LiH³⁺ at a bond length of 2 in a trap, lowest π state: a short moment bootstrap, with its complete proof

An electron moves around two fixed nuclei on the z axis: A, of charge 3, at z = −1, and B, of charge 1, at z = 1. Its distances are a from A, b from B and r from the origin. A harmonic trap of frequency 0.8 is centred on the origin. E is the lowest level with angular momentum 1 about the z axis. In atomic units, without the constant Coulomb energy between A and B,
  H = −∇²/2 + V, with V = −3/a − 1/b + 8r²/25.
A large variational calculation gives a computed E, which guides the searches but is not used in the proofs. The task is to bound E from both sides without a basis set, by a proof that can be checked by hand.

Use the prolate spheroidal coordinates λ = (a + b)/2 and μ = (a − b)/2, and let p = λ² − μ², so that λ ≥ 1, −1 ≤ μ ≤ 1 and V = 8(−1 + λ² + μ²)/25 − 4λ/p + 2μ/p. The lowest state is unique and has no nodes beyond those that its symmetry forces, so it is χ times a function of λ and μ, where χ = x + iy. As ∇²χ = 0, ∇²(χf) = χΔf, where Δf = ∇²f + 2∇χ·∇f/χ. Then
  |∇λ|² = (λ² − 1)/p, |∇μ|² = (1 − μ²)/p, ∇λ·∇μ = 0, Δλ = 4λ/p, Δμ = −4μ/p.

Let ψ be the lowest state, ⟨X⟩ the mean of X with weight |ψ|², and g = ∇ ln(ψ/χ). For any function f, ⟨f(H − E)⟩ = 0, which after integrating by parts reads
  ⟨f|g|²/2 + f(V − E) − Δf/4⟩ = 0.
For any vector field Y, integrating by parts gives
  ⟨Y·g + div Y/2⟩ = 0,
where div includes the weight |χ|², so that div(h∇v) = ∇h·∇v + hΔv. Here Y and ∇f must stay bounded near the charges, have no jumps, and grow at most like a power, so that no boundary term is left. The bootstrap keeps a few of these identities, forgets that they come from a wave function, and allows any probability distribution of the configuration and of g that satisfies them. The bound is the lowest energy of any allowed distribution. An identity that this distribution already satisfies can't improve it alone. One that it violates may not either, if other distributions tie with it. To prove a bound, add the identities with multipliers, so that f and Y become sums. Completing the square in g gives
  ⟨f(V − E) − Δf/4 + div Y/2 − |Y|²/(2f)⟩ ≤ 0, provided that f ≥ 0.
So if the function in these brackets is nowhere negative with E₀ in place of E, then (E − E₀)⟨f⟩ ≥ 0, and E ≥ E₀. “Proved” means that this was verified rigorously for all configurations by Bernstein subdivision. Proved bounds are rounded outwards. Limits are for ε → 0⁺, and a vanishing probability can still add to a mean that is large there. The distributions are rounded, so they meet even the kept identities only to within about 3% of their terms.

Each round scans a list of 18 simple identities for single additions, taking each f with its matching Y. It also looks for groups, by adding all the identities up to some degree and, if they gain, dropping the least useful in turn. It sets aside additions that gain too little, are numerically doubtful, or would bring more than 6 new identities or 11 in all. Of the rest it keeps the one with the largest estimate of ln(old gap/new gap)/(n + 1), even if another has a better bound. Here n is the number of identities added, and the gap is to the computed E. Any other additions shown are picked afterwards, and only if their bounds are worse and don't nearly tie. The tests on the distributions also come afterwards, and play no part in the choice.

Start with (1) and (2):
  (1) f = 1: ⟨|g|²⟩/2 + 8⟨−1 + λ² + μ²⟩/25 − 4⟨λ/p⟩ + 2⟨μ/p⟩ − E = 0.
  (2) Y = ∇λ: ⟨∇λ·g⟩ + 2⟨λ/p⟩ = 0.
With f = 1 and Y = 3.1∇λ, E ≥ −3.1 is proved.
The allowed distribution with the lowest energy is about this one (computed), which no wave function has:
  probability 1 at λ = 1.38, μ = −1 (on the axis, 0.38 from A), with g = −3.1∇λ

Round 1. Some of the candidate identities, tested on this distribution with E = −3.1:
  (3) Y = ∇μ: ⟨∇μ·g⟩ − 2⟨μ/p⟩ = 0.
    Here the left side is 0 + 2.21 ≈ 2.21.
  (4) Y = μ∇μ: ⟨μ∇μ·g⟩ + ⟨1/p⟩/2 − 5⟨μ²/p⟩/2 = 0.
    Here the left side is 0 + 0.55 − 2.76 ≈ −2.21.
  (5) Y = λ∇λ: ⟨λ∇λ·g⟩ + 5⟨λ²/p⟩/2 − ⟨1/p⟩/2 = 0.
    Here the left side is −4.28 + 5.26 − 0.55 ≈ 0.43.
  (6) f = λ: ⟨λ|g|²⟩/2 − ⟨λ/p⟩ − 4⟨λ²/p⟩ + 8⟨λ(−1 + λ² + μ²)⟩/25 + 2⟨λμ/p⟩ − E⟨λ⟩ = 0.
    Here the left side is 6.63 − 1.53 − 8.42 + 0.84 − 3.05 + 4.28 ≈ −1.25.
Adding identities to those kept so far would give (computed):
  (3), (4) and (5): E ≥ −0.78
  (3): E ≥ −1.21
  (5) and (6): E ≥ −2.94
  (5): E ≥ −2.94
Keep (3), (4) and (5). Leaving one of them out would give, for example (computed):
  (3) and (4) alone: E ≥ −0.96
  (3) and (5) alone: E ≥ −0.95
With none left out, the optimum is near f = 1 and Y = (1.33 + 0.562λ)∇λ + (0.994 − 0.114μ)∇μ. To more digits, its bound is −0.779.
The search goes on, and adds identities in one more round. A short proof is then sought for each round in turn, from the last back, and this is the latest round that gives one. The best bound proved along the way, by Bernstein subdivision, is E ≥ −0.7698, with f = 1 + 0.003λ² and Y = (1.395 + 0.463λ + 0.046λ²)∇λ + (0.978 − 0.11μ + 0.03μ²)∇μ.

No short proof is found for E₀ = −0.78, so settle for E₀ = −0.79. Try larger and larger scales for the multipliers, rounding them to whole numbers one at a time and optimizing the rest again. The shortest proof found has f = 28 and Y = (37 + 16λ)∇λ + (28 − 3μ)∇μ. Then
  Δf = 0
  div Y = −(19 − 148λ + 112μ − 80λ² − 15μ²)/p
  |Y|² = (37 + 16λ)²(λ² − 1)/p + (1 − μ²)(28 − 3μ)²/p
  U = f(V − E₀) − Δf/4 + div Y/2 = 0.02(14p(47 + 32λ² + 32μ²) − 25(19 + 76λ − 80λ² − 15μ²))/p
No term of f is negative, so it remains to show that 2fU ≥ |Y|². Multiply by D = 25(λ² − μ²), which is positive:
  2DU = −475 − 1900λ + 2658λ² − 283μ² + 448λ⁴ − 448μ⁴
  D|Y|² = −14625 − 29600λ − 4200μ + 27825λ² − 19375μ² + 29600λ³ + 4200μ³ + 6400λ⁴ − 225μ⁴
  N = D(2fU − |Y|²) = 1325 − 23600λ + 4200μ + 46599λ² + 11451μ² − 29600λ³ − 4200μ³ + 6144λ⁴ − 12319μ⁴
Put λ = 1 + w and μ = 1 − 2v, with 0 ≤ v ≤ 1 and w ≥ 0. Then
  N = 69548v + 5374w − 300252v² − 5337w² + 427808v³ − 5024w³ − 197104v⁴ + 6144w⁴
    = 7700v(1 − v)(3 − 5v)² + 50w(1 − w)²(107 + 106w) + 4556v³(1 − v) + 8v(1 − v²)(31 + 6v) + 24w + 63w² + 226w³ + 844w⁴
In the final forms, every term is a product of squares and of factors that are nonnegative in the allowed ranges, so N ≥ 0 everywhere, and E ≥ −0.79.

For an upper bound, try ψ = χP exp(−S), with S = αλ and P a polynomial. With the parameters optimized (computed), a constant polynomial gives −0.5356. Add up to three more terms, one at a time, for as long as each closes at least 5% of the gap to the computed E and leaves the working short.
For the first of them, 11 candidates are tried. The best, and a few of those that do clearly worse, would give:
  λ²: −0.5588
  μ³: −0.6193
  μ⁴: −0.5363
  μ: −0.7091
Keep μ.
The other 10 are tried for the next term, and are listed in the same way:
  μ⁴: −0.7267
  λ³: −0.7183
  λμ: −0.7091
  λ: −0.7091
  μ²: −0.7323
Keep μ².
The other nine are tried for the next term, and are listed in the same way:
  λ³: −0.7407
  λ²μ²: −0.7330
  (1 − μ²)(λ² − 1): −0.7351
  λμ: −0.7323
Keep λ³.

Take S = 9λ/4 and P = 61 − 62μ + 31μ² − λ³. By the variational principle E ≤ ⟨WP² + |∇P|²/2⟩/⟨P²⟩, where ⟨X⟩ is now the mean of X with weight |χ|² exp(−2S). Here
  W = V + ΔS/2 − |∇S|²/2 = 81/(32p) − 8/25 + λ/(2p) + 2μ/p − 81λ²/(32p) + 8λ²/25 + 8μ²/25
  P² = 3721 − 7564μ + 7626μ² − 122λ³ − 3844μ³ + 124λ³μ + 961μ⁴ − 62λ³μ² + λ⁶
  |∇P|²/2 = (3844(1 − 2μ + 2μ³ − μ⁴) − 9λ⁴ + 9λ⁶)/(2p)
The volume element times |χ|² is proportional to (1 − μ²)(λ² − 1)(λ² − μ²), with μ from −1 to 1 and λ from 1 to ∞. Every integrand is then a polynomial times exp(−kλ), and the integrals Aₙ of λⁿ exp(−kλ) obey Aₙ = A₀ + nAₙ₋₁/k.
With the exact means, ⟨P²⟩ ≈ 4452.3 and ⟨WP² + |∇P|²/2⟩ ≈ −3293.6, which proves E ≤ −0.7397.

Together, −0.79 ≤ E ≤ −0.7397, a window of 0.0503.